16 quantum particles joined as a prism on a ring of eight: bounds from springs

16 distinguishable particles of mass 1, except that number 16 has mass 4, move in the three-dimensional continuum at zero total momentum. They are bonded along 1–2, 1–8, 1–9, 2–3, 2–10, 3–4, 3–11, 4–5, 4–12, 5–6, 5–13, 6–7, 6–14, 7–8, 7–15, 8–16, 9–10, 9–16, 10–11, 11–12, 12–13, 13–14, 14–15, 15–16, and H = Σpᵢ²/2mᵢ + Σ_bonds v(r), with ħ = 1. Bound the ground-state energy E for v = √r and v = r⁶.

Bounds are rounded outwards (lower ones down, upper ones up), and the constants in their formulas in the safe direction. Percentages come from the printed numbers.

If the kinetic energy is at least Σap², with each p conjugate to its bond, then E is at least the sum of the lowest levels e(a) of ap² + v. The naive split divides each particle's 1/2m equally among its bonds. Any springs kr²/2 on the bonds give a split that wastes nothing: if their ground state has ⟨r²⟩ = (3/2)D on a bond, then a = kD²/2 and p = Σₗ⟨rₗ·r⟩pₗ/⟨r²⟩ (optimized Hall–Post). In the tables D, a and e are rounded down in turn, and sums count each bond of a row. For k = 1 the normal modes' z = ω² are 0.402, 0.586, 1.24, 2, 2, 2.34, 2.59, 3.06, 3.41, 3.72, 4, 4, 5.10, 5.41, 5.89, so Σω = ΣD ≈ 25.02.
bonds | naive a | D | a
1–2, 6–7 | 1/6 + 1/6 = 1/3 | 1.08252 | 0.58592
1–8, 7–8 | 1/6 + 1/6 = 1/3 | 1.08037 | 0.58359
1–9, 7–15 | 1/6 + 1/6 = 1/3 | 1.05151 | 0.55283
2–3, 5–6 | 1/6 + 1/6 = 1/3 | 1.08388 | 0.58739
2–10, 6–14 | 1/6 + 1/6 = 1/3 | 1.05454 | 0.55602
3–4, 4–5 | 1/6 + 1/6 = 1/3 | 1.08437 | 0.58792
3–11, 5–13 | 1/6 + 1/6 = 1/3 | 1.05465 | 0.55614
4–12 | 1/6 + 1/6 = 1/3 | 1.05465 | 0.55614
8–16 | 1/6 + 1/24 = 5/24 | 0.81231 | 0.32992
9–10, 14–15 | 1/6 + 1/6 = 1/3 | 1.07700 | 0.57996
9–16, 15–16 | 1/6 + 1/24 = 5/24 | 0.83817 | 0.35126
10–11, 13–14 | 1/6 + 1/6 = 1/3 | 1.08347 | 0.58695
11–12, 12–13 | 1/6 + 1/6 = 1/3 | 1.08435 | 0.58790

For v = √r, scaling gives e(a) ≥ 1.83339 a^(1/5). The best springs obey k ∝ 1/D^(3/4), solved by iteration (0.2 s) and rounded.
bond | naive e | e at k = 1 | tuned k | D | a | e
1–2 (×2) | 1.471 | 1.64748 | 0.75 | 1.24339 | 0.57975 | 1.64400
1–8 (×2) | 1.471 | 1.64617 | 0.77 | 1.20958 | 0.56328 | 1.63455
1–9 (×2) | 1.471 | 1.62844 | 0.78 | 1.17770 | 0.54092 | 1.62136
2–3 (×2) | 1.471 | 1.64831 | 0.75 | 1.24771 | 0.58379 | 1.64628
2–10 (×2) | 1.471 | 1.63032 | 0.77 | 1.20588 | 0.55984 | 1.63255
3–4 (×2) | 1.471 | 1.64861 | 0.75 | 1.24843 | 0.58446 | 1.64666
3–11 (×2) | 1.471 | 1.63039 | 0.77 | 1.20776 | 0.56159 | 1.63357
4–12 | 1.471 | 1.63039 | 0.77 | 1.20785 | 0.56167 | 1.63362
8–16 | 1.339 | 1.46871 | 1 | 0.84950 | 0.36082 | 1.49524
9–10 (×2) | 1.471 | 1.64412 | 0.76 | 1.22074 | 0.56627 | 1.63628
9–16 (×2) | 1.339 | 1.48723 | 0.97 | 0.88182 | 0.37713 | 1.50852
10–11 (×2) | 1.471 | 1.64806 | 0.75 | 1.24566 | 0.58187 | 1.64520
11–12 (×2) | 1.471 | 1.64860 | 0.75 | 1.24815 | 0.58420 | 1.64652
Summing over bonds gives E ≥ 34.908 (naive), 38.91456 (k = 1) and 38.91984 (tuned k). Parabolas α + 0.247 kr²/2 that touch v lie above it, so envelope theory gives Σα + (3/2)Σω ≤ 24.695 + 33.170 × √0.247, and E ≤ 41.181. A Gaussian with variances sD has ⟨H⟩ ≤ 8.2924/s + 30.818 s^(1/4), so E ≤ 39.094 at s = 1.06. Write it as exp(−ρ²/4s). Any function of this hyperradius ρ sees at most −0.73711∇² + 11.949 √ρ in 45 dimensions, the operator that reproduces those terms, so E ≤ 39.080.
Thus 38.91984 ≤ E ≤ 39.080. Relative to the best upper bound, the three splits fall short by 11%, 0.42% and 0.41%, and the envelope misses by 5.4%. Tuning the springs closes 3% of the gap left at k = 1.

For v = r⁶, scaling gives e(a) ≥ 4.33859 a^(3/4). The best springs obey k ∝ D², solved by iteration (0.3 s) and rounded.
bond | naive e | e at k = 1 | tuned k | D | a | e
1–2 (×2) | 1.903 | 2.9055 | 0.98 | 1.09638 | 0.58900 | 2.9169
1–8 (×2) | 1.903 | 2.8968 | 1 | 1.10847 | 0.61435 | 3.0106
1–9 (×2) | 1.903 | 2.7815 | 0.96 | 1.08761 | 0.56778 | 2.8378
2–3 (×2) | 1.903 | 2.9110 | 0.98 | 1.09900 | 0.59182 | 2.9274
2–10 (×2) | 1.903 | 2.7936 | 0.95 | 1.07596 | 0.54990 | 2.7705
3–4 (×2) | 1.903 | 2.9129 | 0.98 | 1.10001 | 0.59291 | 2.9315
3–11 (×2) | 1.903 | 2.7940 | 0.94 | 1.07903 | 0.54722 | 2.7603
4–12 | 1.903 | 2.7940 | 0.94 | 1.07916 | 0.54735 | 2.7608
8–16 | 1.337 | 1.8886 | 0.68 | 0.91689 | 0.28583 | 1.6960
9–10 (×2) | 1.903 | 2.8833 | 0.99 | 1.10066 | 0.59966 | 2.9564
9–16 (×2) | 1.337 | 1.9795 | 0.72 | 0.93980 | 0.31796 | 1.8370
10–11 (×2) | 1.903 | 2.9093 | 0.98 | 1.09945 | 0.59230 | 2.9292
11–12 (×2) | 1.903 | 2.9129 | 0.98 | 1.10022 | 0.59313 | 2.9323
Summing over bonds gives E ≥ 43.974 (naive), 66.0432 (k = 1) and 66.0766 (tuned k). Parabolas α + 4.08 kr²/2 that touch v lie below it, so envelope theory gives Σα + (3/2)Σω ≥ −24.585 + 36.478 × √4.08, and E ≥ 49.096. A Gaussian with variances sD has ⟨H⟩ ≤ 9.1197/s + 3142.7 s³, so E ≤ 68.950 at s = 0.176. Functions of its hyperradius see at most −0.81064∇² + 0.030325 ρ⁶ in 45 dimensions, so E ≤ 68.583.
Thus 66.0766 ≤ E ≤ 68.583. Relative to the best upper bound, the three splits fall short by 36%, 3.7% and 3.7%, and the envelope misses by 28%. Tuning the springs closes 1% of the gap left at k = 1.